Chiral XY chain with a biquadratic coupling in the potential 0.6(1 − cos x) + 0.4(1 − cos 3x)

An infinite classical chain has planar spins at angles xᵢ, and H = Σ [W(xᵢ₊₁ − xᵢ) + V(xᵢ)], with W(d) = 1 − cos(d − a) + 0.5(1 − cos 2d) and V(x) = 0.6(1 − cos x) + 0.4(1 − cos 3x). Bound the least energy per site, E₀, over all configurations and mean twists, for a = 35°, 75°, 90°, 110°, 135° and 165°.

Bounds are rounded outwards (lower ones down, upper ones up) after allowing for numerical error, so even a round value can move by one in the last place. Gaps come from the printed bounds.

Give the link from x to y the energy W(y − x) + (V(x) + V(y))/2 + u(y) − u(x). For any bounded u the last two terms telescope, so the cheapest link bounds E₀ from below. The symmetry (x, y) → (−y, −x) allows an odd u, so take u = Σ bₘ sin mx, with m = 1 to n. A linear program chooses the bₘ, and interval arithmetic on a refined grid, with a bound on the curvature between its points, proves each minimum. By periodicity only |y − x − a| ≤ π matters.

For a = 35°, the trial state, from a search of periodic ones, has every x = 0°. It gives E₀ ≤ 0.18085. With u = 0 a cheapest link runs from about −4° to 4°, and changes sin x by 0.14, which a chain cannot do on average. Percentages are relative to the upper bound.

n | bₘ | lower bound | gap
0 | – | 0.1384 | 23%
1 | 0.59 | 0.18081 | 0.022%

For a = 75°, the trial state has every x = 0°. It gives E₀ ≤ 0.74119, while states with mean steps of 51.4° and 60° lie 47% and 53% higher (such comparisons use unrounded energies, and omit rivals with periods over 7 sites, which can lie closer or slightly lower). With u = 0 a cheapest link runs from about −8° to 8°, and changes sin x by 0.28.

n | bₘ | lower bound | gap
0 | – | 0.601 | 19%
1 | 0.59 | 0.7199 | 2.9%
2 | 0.65, 0.15 | 0.74114 | 0.0067%

For a = 90°, the trial state has every x = 0°. It gives E₀ ≤ 1.00001, while states with mean steps of 60° and 51.4° lie 22% and 40% higher. With u = 0 a cheapest link runs from about −9° to 9°, and changes sin x by 0.31.

n | bₘ | lower bound | gap
0 | – | 0.837 | 16%
1 | 0.357 | 0.9323 | 6.8%
2 | 0.4, 0.3 | 0.99999 | 0.0020%

For a = 110°, the trial state takes x = 2.3°, 112.1°, 247.9°, 357.7° and repeats 360° further on, a mean step of 90°. It gives E₀ ≤ 1.33849, while states with mean steps of 72° and 60° lie 0.00092% and 0.034% higher. With u = 0 a cheapest link runs from about −127° to 14°, and changes sin x by 1.0.

n | bₘ | lower bound | gap
0 | – | 1.092 | 18%
1 | 0.09 | 1.179 | 12%
2 | 0.073, −0.031 | 1.183 | 12%
3 | 0.111, −0.004, 0.117 | 1.2976 | 3.1%
5 | not listed | 1.3222 | 1.2%
8 | not listed | 1.33787 | 0.046%

For a = 135°, the trial state takes x = 0°, 147.3°, 329.7°, 477.3°, 634.9°, 805.1°, 962.7°, 1110.3°, 1292.7° and repeats 1440° further on, a mean step of 160°. It gives E₀ ≤ 1.14334, while states with mean steps of 154.3° and 180° lie 1.2% and 4.1% higher. With u = 0 a cheapest link runs from about −132° to 18°, and changes sin x by 1.1.

n | bₘ | lower bound | gap
0 | – | 0.919 | 20%
1 | 0.065 | 0.986 | 14%
2 | 0.0476, −0.0461 | 0.988 | 14%
3 | 0.037, −0.094, 0.078 | 1.0957 | 4.2%
5 | not listed | 1.1098 | 2.9%
8 | not listed | 1.13523 | 0.71%

For a = 165°, the trial state takes x = 25.6°, 219.9° and repeats 360° further on, a mean step of 180°. It gives E₀ ≤ 0.93985, while states with mean steps of 154.3° and 144° lie 19% and 35% higher. With u = 0 a cheapest link runs from about −138° to 23°, and changes sin x by 1.1.

n | bₘ | lower bound | gap
0 | – | 0.8659 | 7.9%
1 | 0.039 | 0.9049 | 3.7%
2 | 0.025, −0.060 | 0.9082 | 3.4%
3 | 0.0209, −0.0829, 0.0136 | 0.93208 | 0.83%
5 | not listed | 0.93938 | 0.050%

The lower bounds took 6 s.